Heat-bath dynamics of the paths of a 4-state Markov chain

A doubly infinite sequence of the letters a, b, c, d is a stationary Markov chain, whose transition matrix is [[3,1,0,0], [1,2,0,1], [1,1,1,1], [0,2,1,1]]/4. At rate 1 each site is redrawn given all the others. Bound the generator's gap Δ in equilibrium.

All bounds are rounded outwards (lower ones down, upper ones up). The percentage width comes from the printed bounds, as does the percentage after “at least”, which is rounded down.

Minus the generator is H = Σhᵢ, with projectors hᵢ = 1 − (conditional average over site i). In each context, with a dot for that site, the odds of a:b:c:d are
9:1:0:0 in a·a
3:2:0:0 in a·b b·a
1:4:0:2 in b·b
0:2:0:1 in b·d
3:1:1:0 in c·a
1:2:1:2 in c·b
0:0:1:1 in c·c d·c
0:1:1:1 in c·d
0:2:1:0 in d·a
0:4:1:2 in d·b
0:2:1:1 in d·d
Elsewhere its value is forced.
The moves connect all fillings of 3 or more sites, so only constants are invariant.

H² is H plus anticommutators, and only nearby ones can be negative. They obey {hᵢ,hⱼ} ≥ −c(hᵢ + hⱼ), with c the largest canonical correlation below 1 between the two sites, given the rest. The leading cases, one for each nonzero value:
context | joint weights | c²
a··b | [[9,6,0,0], [1,4,0,2], [0,0,0,0], [0,0,0,0]] | 54/175
a··d | [[0,3,0,0], [0,2,0,1], [0,0,0,0], [0,0,0,0]] | 3²/(3·3·5·1) = 1/5
b··a | [[9,1,0,0], [6,4,0,0], [0,0,0,0], [0,2,1,0]] | 525x² − 287x + 15 = 0, x = 0.488
b··b | [[3,2,0,0], [2,8,0,4], [0,0,0,0], [0,4,1,2]] | 8575x² − 3367x + 200 = 0, x = 0.320
b··c | [[0,0,0,0], [0,0,0,2], [0,0,0,0], [0,0,1,1]] | 2²/(2·2·1·3) = 1/3
b··d | [[0,1,0,0], [0,4,0,2], [0,0,0,0], [0,2,1,1]] | 126x² − 28x + 1 = 0, x = (14 + √70)/126
c··a | [[9,1,0,0], [3,2,0,0], [3,1,1,0], [0,2,1,0]] | 4500x² − 2035x + 111 = 0, x = 0.389
c··b | [[3,2,0,0], [1,4,0,2], [1,2,1,2], [0,4,1,2]] | 132300x³ − 50463x² + 3070x − 32 = 0, x = 0.309
d··a | [[0,0,0,0], [6,4,0,0], [3,1,1,0], [0,2,1,0]] | 175x² − 55x + 3 = 0, x = (11 + √37)/70
d··c | [[0,0,0,0], [0,0,0,2], [0,0,1,1], [0,0,1,1]] | 1/4
So c ≤ 0.699: H² ≥ (1 − 2c)H has coefficient −0.398 and fails.

The transfer matrix on a, b, c, d is [[3,1,0,0], [1,2,0,1], [1,1,1,1], [0,2,1,1]]/4. From (4x − 1)(x − 1)(16x² − 8x − 1) = 0 its top eigenvalue is 1, with left vector (9, 8, 1, 3) and right (1, 1, 1, 1). So P(aa) = 9/28, P(ab) = 3/28, P(ba) = 2/21, P(bb) = 4/21, P(bd) = 2/21, P(ca) = 1/84, P(cb) = 1/84, P(cc) = 1/84, P(cd) = 1/84, P(db) = 1/14, P(dc) = 1/28, P(dd) = 1/28.

Upper bounds. A test function Σₓe^(ikx)uₓ gives Δ ≤ f/S, its Dirichlet form over its variance, per site. Below, [w] is 1 where the string w occurs and 0 elsewhere. For u = [a] − [d] at k = 0, f sums probability × rate × |change|² over one direction of each move that contributes: a(b→a)a 3/112 × 9/10 × 1; a(b→a)b 3/56 × 3/5 × 1; b(b→a)a 1/21 × 3/5 × 1; b(b→a)b 2/21 × 1/7 × 1; b(d→a)b 1/21 × 1/7 × 4; b(d→b)b 1/21 × 4/7 × 1; b(d→b)d 1/42 × 2/3 × 1; c(b→a)a 1/336 × 3/5 × 1; c(b→a)b 1/168 × 1/6 × 1; c(c→a)a 1/336 × 3/5 × 1; c(c→a)b 1/336 × 1/6 × 1; c(d→a)b 1/168 × 1/6 × 4; c(d→b)b 1/168 × 1/3 × 1; c(d→b)d 1/336 × 1/3 × 1; c(d→c)b 1/168 × 1/6 × 1; c(d→c)c 1/336 × 1/2 × 1; c(d→c)d 1/336 × 1/3 × 1; d(d→b)b 1/56 × 4/7 × 1; d(d→b)d 1/112 × 1/2 × 1; d(d→c)b 1/56 × 1/7 × 1; d(d→c)c 1/112 × 1/2 × 1; d(d→c)d 1/112 × 1/4 × 1. S is the Fourier sum of the covariances at all distances. The best few distinct bounds from each length of string, with k the best multiple of π/2 or π/3 for each u:
u | mean | covariance at distance 0, 1, … | k | S | f | Δ ≤
[a] | 3/7 | 12/49, 27/196, 33/392 | 0 | 324/343 | 0.111 | 0.118
[a] − [b] | 1/21 | 356/441, 271/882, 1265/7056 | 0 | 2.29 | 0.494 | 0.216
[a] − [c] | 8/21 | 146/441, 311/1764, 803/7056 | 0 | 1.26 | 0.149 | 0.119
[a] − [d] | 2/7 | 24/49, 27/98, 33/196 | 0 | 648/343 | 0.208 | 0.111
[aa] | 9/28 | 171/784, 27/196, 243/3136 | 0 | 4869/5488 | 9/56 | 98/541
[bd] | 2/21 | 38/441, −4/441, 5/1764 | 0 | 754/9261 | 317/7056 | 0.552
Optimizing u on 2, 3, 4, 5 sites (8, 23, 66, 190 parameters, 0.2 s) gives Δ ≤ 0.0911, 0.0862, 0.0857, 0.0855 at k = 0.

Lower bounds. Let εₘ be the least nonzero level of m consecutive terms with the worst fixed boundary. Terms more than 1 apart commute, so their products are ≥ 0, and ‖h‖ ≤ 1. Squaring the block and adding its translates, as Knabe did, then gives Δ ≥ (mεₘ − 1)/(m − 1), which no length below makes positive. Gosset and Mozgunov's weights j(m + 1 − j) on the terms give (35/32)(ε₅ − 1/7) at m = 5. A semidefinite program also finds a γ for which H² − γH splits into positive m-term pieces and positive distant products, so Δ ≥ γ.
m | largest matrix | εₘ ≥ | that boundary | Gosset–Mozgunov | unknowns in the program | γ | seconds
2 | 12 | 0.3013 | b…a | none | 28 | fails (≈ −0.15) | 0.07
3 | 35 | 0.2302 | b…a | none | 332 | 0.0585 | 0.2
4 | 101 | 0.1857 | b…a | none | 3059 | 0.0801 | 8
5 | 291 | 0.1585 | b…a | 0.0171 | – | not run | 0.3

So 0.0801 ≤ Δ ≤ 0.0855, a width of 6.3% of the upper bound. The level ε₅ exceeds Δ by at least 85%.